Bound states of a network with three attractive vertices and two leads

The wires are AD, BC, EF of length 1; AF, BE of length 2; AB, CD, CE, DE of length 3. Half-infinite leads start at A and F. A continuous ψ has the energy ∫ψ′² + Σαψ(vertex)², with α = −2 at A, B and F; α = 0 at C, D and E. Count the levels λ = −κ² below the continuum, and bound them.

Bounds on λ and κ are rounded outwards (lower ones down, upper ones up), and for the supersolution κ coth κℓ is rounded down and κ/sinh κℓ up. Percentages and factors come from the printed bounds, and are rounded up.

For given vertex values, named after the vertices, the least energy is approached with ψ linear on the wires and nearly constant on the leads:

−A²/6 − B²/6 + 5C²/3 + 5D²/3 + 13E²/6 − F²/2 − 2AB/3 − 2AD − AF − 2BC − BE − 2CD/3 − 2CE/3 − 2DE/3 − 2EF
= −(1/2)(F + A + 2E)² + (1/3)(A − B − 3D + 3E)² − (1/2)(B + 2C + 2D − E)² + (11/3)(C + 5D/11 − 4E/11)² − (1/11)(D − 25E)² + 58E².

With three negative squares, there are exactly three negative levels.

Cutting every wire at its midpoint lowers all levels, and forcing ψ = 0 at a vertex's neighbours raises the lowest. Either way, each attractive vertex is left at the centre of a star, whose κ solves one equation.

vertex | cut star | pinned star
A | κ[1 + tanh(κ/2) + tanh(κ) + tanh(3κ/2)] = 2, κ ≤ 0.725 | κ[1 + coth(κ) + coth(2κ) + coth(3κ)] = 2, κ ≥ 0.132
B | κ[tanh(κ/2) + tanh(κ) + tanh(3κ/2)] = 2, κ ≤ 0.96 | κ[coth(κ) + coth(2κ) + coth(3κ)] = 2, κ ≥ 0.293
F | κ[1 + tanh(κ/2) + tanh(κ)] = 2, κ ≤ 0.926 | κ[1 + coth(κ) + coth(2κ)] = 2, κ ≥ 0.368

So −0.922 ≤ λ₁ ≤ −0.135.

For given vertex values, the least energy plus κ²∫ψ² is a quadratic form. Its matrix Q has the diagonal α + κ×(leads) + Σκ coth κℓ and the off-diagonals −κ/sinh κℓ. At κ = 0.69, (κ coth κℓ, κ/sinh κℓ) is (1.153, 0.925) for ℓ = 1; (0.783, 0.371) for ℓ = 2; (0.712, 0.177) for ℓ = 3. Rounded down and applied to (33, 54, 22, 15, 23, 54), Q gives

A: 1.338×33 − 0.177×54 − 0.925×15 − 0.371×54 = 0.687
B: 0.648×54 − 0.177×33 − 0.925×22 − 0.371×23 = 0.268
C: 2.577×22 − 0.925×54 − 0.177×(15 + 23) = 0.018
D: 2.577×15 − 0.925×33 − 0.177×(22 + 23) = 0.165
E: 3.360×23 − 0.371×54 − 0.177×(22 + 15) − 0.925×54 = 0.747
F: 0.626×54 − 0.371×33 − 0.925×23 = 0.286

Such a positive vector with no negative row (a supersolution) makes Q positive semidefinite, so λ₁ ≥ −0.4761. In general Q has one negative pivot for each level below −κ². Take the pivots from A to F.

At κ = 0.687 they are 1.33, 0.619, 1.19, 1.79, 2.55, 0.0055, and at 0.686 the negative one is F's −0.0025, so −0.4720 ≤ λ₁ ≤ −0.4705.
At κ = 0.504 they are 0.802, 0.230, −1.81, 1.79, 3.93, 0.0014, and at 0.503 the negative ones are C's −1.9 and F's −0.0036, so −0.2541 ≤ λ₂ ≤ −0.2530.
At κ = 0.178 they are 0.074, −1.47, 2.41, −1.95, 3.03, 0.00036, and at 0.177 the negative ones are B's −1.5, D's −2.0 and F's −0.0054, so −0.03169 ≤ λ₃ ≤ −0.03132.

Against those upper bounds, κ² of the deepest cut stars overstates the binding energies by at most 96%, a factor of 3.4 and a factor of 17, and the supersolution, with κ set just above the numerical ground state's, overstates the first by at most 1.2%.

With R the inverse of the zero-energy form's matrix, changing one α by −1/Rᵥᵥ makes that form singular, and a level passes through zero.

vertex | α | Rᵥᵥ | the count becomes
A | −2 | −179/58 | 2 for α ≥ −300/179 ≈ −1.68
B | −2 | −83/58 | 2 for α ≥ −108/83 ≈ −1.30
C | 0 | 5/58 | 4 for α < −58/5
D | 0 | −13/58 | 2 for α ≥ 58/13 ≈ 4.46
E | 0 | 1/58 | 4 for α < −58
F | −2 | −111/58 | 2 for α ≥ −164/111 ≈ −1.48